Spin-polarized electrons in the n = 2 Landau level at ν = 2/5 with finite-thickness Coulomb repulsion: bounds in the thermodynamic limit

Spin-polarized electrons are restricted to the n = 2 Landau level of the infinite plane, at filling ν = 2/5. In units of the magnetic length ℓ and e²/ℓ, the potential's Fourier transform is 2πf(q)/q with f = (8 + 18 q + 12 q²)/[8(1 + 2 q)³], the level's form factor is F(q) exp(−q²/4) with F = 1 − q² + (1/8) q⁴, and a uniform background cancels the q = 0 term. Bound e, the least energy per particle of a translation-invariant state.

Bounds are rounded outwards (lower ones down, upper ones up). Gaps come from the printed numbers.

A full level has the exchange energy −X, with X = ½∫ f F² exp(−q²/2) dq ≈ 0.141190 (rounded up), and uniform Hartree–Fock has e₀ = −νX ≈ −0.05648. Fourier components b_G of the local filling add Σ b_G² U(G)/(2ν), where U is the direct minus the exchange potential. These periodic states (the crystals are triangular), averaged over translations, bound e from above. Each shows its first shells with |b_G| > 0.002, with U at the unrounded G, and r collects the other shells and the rounding.
Stripes of wave number 1, G ≈ 1.00, 2.00, 3.00: e₀ + (5/4)·[2·0.303²·(−0.256) + 2·0.094²·(−0.230) + 2·0.062²·(−0.214) + r] ≤ −0.126, with r ≈ −0.003.
Electron crystal, G ≈ 1.70, 2.95, 3.41: e₀ + (5/4)·[6·0.193²·(−0.233) + 6·0.048²·(−0.215) + 6·0.018²·(−0.206) + r] ≤ −0.125, with r ≈ −7×10⁻⁵.
Two-electron bubbles, G ≈ 1.20, 2.09, 2.41: e₀ + (5/4)·[6·0.177²·(−0.250) + 6·0.012²·(−0.230) + 6·0.042²·(−0.226) + r] ≤ −0.12908, with r ≈ −0.0085.
Three-electron bubbles, G ≈ 0.98, 1.70, 1.97: e₀ + (5/4)·[6·0.174²·(−0.255) + 6·0.019²·(−0.233) + 6·0.047²·(−0.231) + r] ≤ −0.12973, with r ≈ −0.008717.

The pair projector on relative angular momentum m has the Fourier transform 4π L_m(q²) exp(−q²/2), with Laguerre's L_m. A positive-definite interaction costs at least its Hartree energy less its self-energy, which for that projector is ν − (−1)^m per particle. Pairs with even m don't occur, so their energies can be changed freely, and the others can be lowered. So add any pair energies w_m with w_m ≤ 0 for odd m and P(q) = f F² + 2q Σ w_m L_m(q²) ≥ 0 for q ≥ 0. Then e ≥ −X − (3/5) Σ_even w_m + (7/5) Σ_odd w_m.
With w₀, …, w₆ = −0.003, 0, −0.0019, −0.0003, −0.0027, −0.0005, 0.0001, Σ w_m L_m(x) = −0.0083 + 0.0174 x − 0.0225 x²/2! + 0.0141 x³/3! − 0.0037 x⁴/4! − 0.0001 x⁵/5! + 0.0001 x⁶/6!, at x = q². An exact root count shows P ≥ 0, with local minima of 0.00028 at q ≈ 1.08 and 0.0036 at q ≈ 2.63. So e ≥ −0.14119 + (−3/5)·(−0.0075) + (7/5)·(−0.0008) ≥ −0.13781.

The table gives the best such bound, with w_m to six places, as more m are used, so its rows are separate certificates that can beat the more coarsely rounded working above. It also describes the dual optimum (uncertified): the rings where P = 0, which carry all its structure factor, and its pairs per particle in each channel, which would be 4/5 without correlations.
m ≤ | e ≥ | gap | first rings, q | pairs, m = 1, 3, … | time
0 | −0.14119 | 16% | – | – | 50 ms
2 | −0.14119 | 16% | – | – | 0.1 s
4 | −0.14119 | 16% | – | – | 0.1 s
6 | −0.13755 | 11% | 1.08, 2.65, 3.92 | 0.89, 0, 0 | 0.4 s
8 | −0.13745 | 11% | 1.09, 2.62, 3.74 | 0.88, 0, 0, 1.94 | 0.2 s
12 | −0.13745 | 11% | 1.09, 2.61, 3.70 | 0.88, 0, 0, 2.00 | 0.4 s
20 | −0.13745 | 11% | 1.09, 2.61, 3.60 | 0.88, 0, 0, 2.00 | 0.8 s
32 | −0.13745 | 11% | 1.09, 2.61, 3.61 | 0.87, 0, 0, 2.04 | 0.9 s
So −0.13745 ≤ e ≤ −0.12973, with the lower bound from the row m ≤ 8, whose own certificate isn't printed. Gaps are shares of e₀ − (−0.12973) = 0.07325, and include the trial state's error.

Other fillings, with m ≤ 20:
ν | e ≥ | e ≤ | best state tried
1/6 | −0.13189 | −0.12589 | electron crystal
1/4 | −0.13432 | −0.12716 | two-electron bubbles
1/3 | −0.13624 | −0.12906 | two-electron bubbles
1/2 | −0.13831 | −0.13090 | three-electron bubbles